A strict-correlation bound on the ground state of three electrons hopping on 8 sites of a square lattice

A finite lattice model has three spin-polarized electrons, at most one per site. The sites are A (1,0), B (2,0), C (0,1), D (1,1), E (2,1), F (3,1), G (0,2), H (1,2):

    A B
  C D E F
  G H

The Coulomb pair energy 100/r is rounded to w = 100, 71, 50, 45, 35, 33, 32 at squared distances r² = 1, 2, 4, 5, 8, 9, 10. A trap 30r² around D gives the rounded site energies v = A 30, B 60, C 30, D 0, E 30, F 120, G 60, H 30. With n_i counting the particles on site i, the Hamiltonian is Ĥ = T + Σ v_i n_i + W, where W is the total repulsion and T hops with amplitude −t = −15 along the bonds AB, AD, BE, CD, CG, DE, DH, EF, GH. E₀ is its lowest eigenvalue.

Bounds are rounded outwards (lower ones down, upper ones up). Gaps come from the printed numbers.

The pair energies are
    B  C   D   E   F   G   H
A 100 71 100  71  45  45  50
B     45  71 100  71  35  45
C        100  50  33 100  71
D            100  50  71 100
E                100  45  71
F                     32  45
G                        100

Upper bounds. Without hopping, a best configuration (list of occupied sites) is AEG, with repulsion 71 + 45 + 45 = 161 and site energy 120, so E₀ ≤ 281. A trial vector from diagonalizing 56 states gives E₀ ≤ 236.74, with ⟨n⟩ = A 0.85, B 0.09, C 0.27, D 0.18, E 0.83, F 0.07, G 0.45, H 0.26. Gaps are relative to the 44.26 that hopping gains.

Lower bounds. For any potential u, Ĥ = (T + Σ (v_i + u_i) n_i) + (W − Σ u_i n_i). The first part describes free fermions, and is at least the sum of its lowest filled levels, which are rounded down here. The second is classical, and is at least its minimum over the 56 configurations.
1. Take u = 0. The filled levels sum to −20.32 + 18.52 + 28.78 = 26.98. The classical minimum is 122, at AFG. So E₀ ≥ 148.98 (gap 198%).
2. Take u = −v, which leaves bare hopping. The filled levels sum to −37.62 − 22.73 − 9.68 = −70.03. The classical minimum is 161 + 120 = 281, at AEG (tied with BCH). So E₀ ≥ 210.97 (gap 58%).
3. Take the mean field of the trial occupations, Σ_{j≠i} w_ij ⟨n_j⟩, rounded and shifted: u = (0, 83, 48, 121, 5, 30, 5, 49). The filled levels sum to 22.51 + 31.78 + 47.71 = 102.00. The classical minimum is 192 − 234 = −42, at BDF. So E₀ ≥ 60.00 (gap 399%).
4. Maximize over u, which is Kohn–Sham theory with the strictly correlated functional, and round: u = (52, 25, 51, 98, 55, 0, 20, 51). The filled levels sum to 49.25 + 60.68 + 80.65 = 190.58. The classical minimum is 192 − 158 = 34, at ACE (tied with AEG, AEH, BCH, BDG and CDF). So E₀ ≥ 224.58 (gap 27%).

Before u is rounded, mixtures of the free ground states and of the classical minima share one density, A 0.62, B 0.31, C 0.39, D 0.21, E 0.62, F 0.06, G 0.39, H 0.39 (uncertified; rounding makes them total 2.99). The determinant of the filled levels is itself a trial state, with energy at most 244.4. The gap of 12.16 has two sources: the trial vector lies 4.66 above step 4's sum of levels and 7.50 above its classical minimum. Eight of the vector's likeliest configurations are
configuration | repulsion W | Σu | W − Σu above its minimum | probability
AEG | 71 + 45 + 45 = 161 | 127 | 0 | 0.308
ACE | 71 + 71 + 50 = 192 | 158 | 0 | 0.183
AEH | 71 + 50 + 71 = 192 | 158 | 0 | 0.181
DEG | 100 + 71 + 45 = 216 | 173 | 9 | 0.045
ADG | 100 + 45 + 71 = 216 | 170 | 12 | 0.032
ADE | 100 + 71 + 100 = 271 | 205 | 32 | 0.026
CDE | 100 + 50 + 100 = 250 | 204 | 12 | 0.025
AFG | 45 + 45 + 32 = 122 | 72 | 16 | 0.021

Changing the hopping, with u optimized anew and each gap relative to that hopping's gain:
t | E₀ ≥, with u = 0 | E₀ ≥, best u | E₀ ≤ | gap
2 | 181.1 | 274.87 | 278.03 | 106%
5 | 177.1 | 264.45 | 270.86 | 63%
15 | 148.9 | 224.58 | 236.74 | 27%
20 | 131.0 | 203.64 | 216.91 | 21%
50 | 8.0 | 72.68 | 86.69 | 7.2%
200 | −674.4 | −619.44 | −605.44 | 1.6%